Boundary terms in a cluster bound for the symmetric periodic Anderson model on the square lattice at n = 2

Spin-½ electrons move on an infinite two-dimensional lattice. Each site i also has a second orbital, labelled i′. The bond vectors, in the lattice basis, are (1,0), (0,1). Each site has four bonds.

  H = −Σ_bonds t T_ij + Σ_sites [(U₂/2) q_i′² − v T_ii′],

with T_ij = Σ_σ (c†_iσ c_jσ + h.c.) and q_i = n_i − 1. Here t = 1, U₂ = 4 and v = 0.75. There are n = 2 electrons per site, and e is the ground-state energy per site.

Take the cluster 00 01 10, with sites numbered 1 to 3 in that order. Sites are named by position, so 10 is the site at (1,0). Which equalities between the means of equivalent operators raise its lower bound on e most, starting from equal weights?

Bounds are rounded outwards (lower ones down, upper ones up), and a tiny safety margin can shift even round values. Gaps and percentages come from the printed numbers.

Averaging a ground state over the lattice's symmetries keeps its energy and gives equivalent terms equal means. So if a cluster operator h has the same total coefficient, for each type of term, as one cell of H, then e = ⟨h⟩, which is at least the lowest level λ of h over all sectors of particle number and Sᶻ. Particle–hole symmetry makes a chemical potential unnecessary. A cluster's means refer to the lowest state of h, or to a mixture if there are several. The cluster has the bonds 12 13. Equal weights give
  h = −0.25(T_11′ + T_22′ + T_33′) − (T_12 + T_13) + (2/3)(q_1′² + q_2′² + q_3′²),
and e ≥ −3.1163. The largest sector has 400 states. Some of the means that should agree are (uncertified)
  q_1′² 0.020, q_2′² 0.118;
  T_11′ 0.277, T_22′ 0.884.

Upper bounds come from trial states. Uncorrelated sites, filled at random so as to minimize just the on-site terms, have energy about −0.8028. A Hartree–Fock state in a quadrupled cell (local spins up to 0.46 per orbital, hardly any net spin) gives e ≤ −1.8346. Separate strips holding 4/5 of the bonds, in matrix-product states of bond dimension 50, give e ≤ −1.6330. A gap is the distance from a lower bound to −1.8346, relative to the energy −0.8028 + 1.8346 = 1.0318 gained over the uncorrelated sites.

If operators F and G are equivalent in the lattice, a multiple of F − G may be added to h, and the best one forces ⟨F⟩ = ⟨G⟩. Below, operators are averaged over the permutations generated by (2 3). We write S_i for the spin at i, X_ij = Σ_σ (c†_iσ c_jσ + h.c.)(n_i,−σ − ½), Y_ij = Σ_σ (c†_iσ c_jσ + h.c.)(n_i,−σ − n_j,−σ)² and R_kij = c†_k↑ c†_k↓ (c_i↓ c_j↑ + c_j↓ c_i↑) + h.c. For the five types of operator whose means disagree most, among simple ones on up to three orbitals, imposing just the most violated relation gives
  T_22′ − T_11′, with mean 0.607: e ≥ −3.0244;
  Y_22′ − Y_11′, with mean 0.535: e ≥ −3.0021;
  q_1² T_22′ − q_2² T_11′, with mean 0.347: e ≥ −3.0477;
  S_1·S_1′ − S_2·S_2′, with mean 0.210: e ≥ −3.0028;
  R_212′ − R_11′2, with mean 0.207: e ≥ −3.0523.
Each step below makes such trials and keeps the best, reoptimizing all coefficients. An arrow is a translation, and ~ another symmetry.
step | F | G | their sites | ⟨F⟩, ⟨G⟩ before | both after | lower bound | its rise as a share of the starting gap
1 | Y_22′ | Y_11′ | 01 → 00 | 0.684, 0.149 | 0.279 | −3.0021 | 8.9%
2 | X_1′2 | X_2′1 | 00 01 ~ 01 00 | 0.132, 0.034 | 0.092 | −2.9849 | 1.3%
3 | T_22′ | T_11′ | 01 → 00 | 0.476, 0.321 | 0.395 | −2.9633 | 1.7%
4 | S_1·S_1′ | S_2·S_2′ | 00 → 01 | −0.044, −0.106 | −0.046 | −2.9584 | 0.4%
5 | R_212′ | R_11′2 | 01 00 ~ 00 01 | 0.134, 0.127 | 0.129 | −2.9582 | 0.02%
6 | q_2² | q_1² | 01 → 00 | 0.507, 0.498 | 0.498 | −2.9581 | 0.01%

Steps 1, 2, 4, 5 and 6 bring in operators that h did not contain. Rounded to three decimals, the final certificate adds to h
  0.017(Y_22′ − Y_11′) + 0.557(X_1′2 − X_2′1) + 0.249(T_22′ − T_11′) + 0.141(S_1·S_1′ − S_2·S_2′) + 0.039(R_212′ − R_11′2) + 0.007(q_2² − q_1²).
With 0, 1, 2, … electrons the lowest levels are about 2.00, 0.34, −1.30, −1.99, −2.69, −2.958, −2.958, −2.958, −2.69, −1.99, −1.30, 0.34, 2.00. The proved minimum gives e ≥ −2.9582. A separate certificate, not shown, has less rounded coefficients, and its own minimum over all particle numbers gives −2.9581.

Optimizing the weights of H's terms imposes 2 relations and gives −2.9994. Whole families (on any orbitals, primed or not), with P_ij = c†_i↑ c†_i↓ c_j↓ c_j↑ + h.c. and S_ij = ½ c†_i σ c_j + h.c. (σ being the Pauli matrices), add to that:
family | more relations | lower bound | share of that gap closed
+ X_ij | 2 | −2.9576 | 3.6%
+ S_i·S_j | 2 | −2.9738 | 2.2%
+ q_k² T_ij | 4 | −2.9790 | 1.8%
+ q_k² S_i·S_j | 6 | −2.9822 | 1.5%
+ P_ij | 2 | −2.9882 | 1.0%
+ q_i q_j | 2 | −2.9922 | 0.6%
+ Y_ij | 1 | −2.9965 | 0.2%
+ q_i² | 1 | −2.9984 | 0.1%
+ the families on up to two orbitals together | 12 | −2.9575 | 3.6%
+ the families on up to three orbitals together | 28 | −2.9573 | 3.6%
The single families' largest mismatches at the optimized weights are X_1′2 0.139 against X_2′1 0.000; S_1·S_1′ −0.045 against S_2·S_2′ −0.215; q_1² T_22′ 0.235 against q_2² T_11′ 0.176; q_2² S_1·S_1′ −0.008 against q_1² S_2·S_2′ −0.107; P_12′ 0.000 against P_1′2 −0.011; q_1 q_2′ 0.000 against q_1′ q_2 −0.011; Y_22′ 0.348 against Y_11′ 0.266; q_1² 0.498 against q_2² 0.401.
The families S_k·S_ij, R_kij, q_k T_ij and q_i² q_j², with eight relations in all, gain next to nothing alone and have no row. The last row took 2 s from a warm start, and the six chosen relations reach 99.5% of its gain over their starting point.

The gap 1.1227 of the best bound splits among the terms of H by the difference of their uncertified means:
term | coefficient per site | mean in the bound | in the best trial state | part of the gap
q_i′² | 2 | 0.032 | 0.084 | 0.104
T_ii′ | −0.75 | 0.376 | 0.625 | −0.187
T_ij | −2 | 1.369 | 0.766 | 1.206

Result: −2.9573 ≤ e ≤ −1.8346, a gap of 109%. The lower bound comes from adding the families on up to three orbitals together, by a separate certificate that is not shown.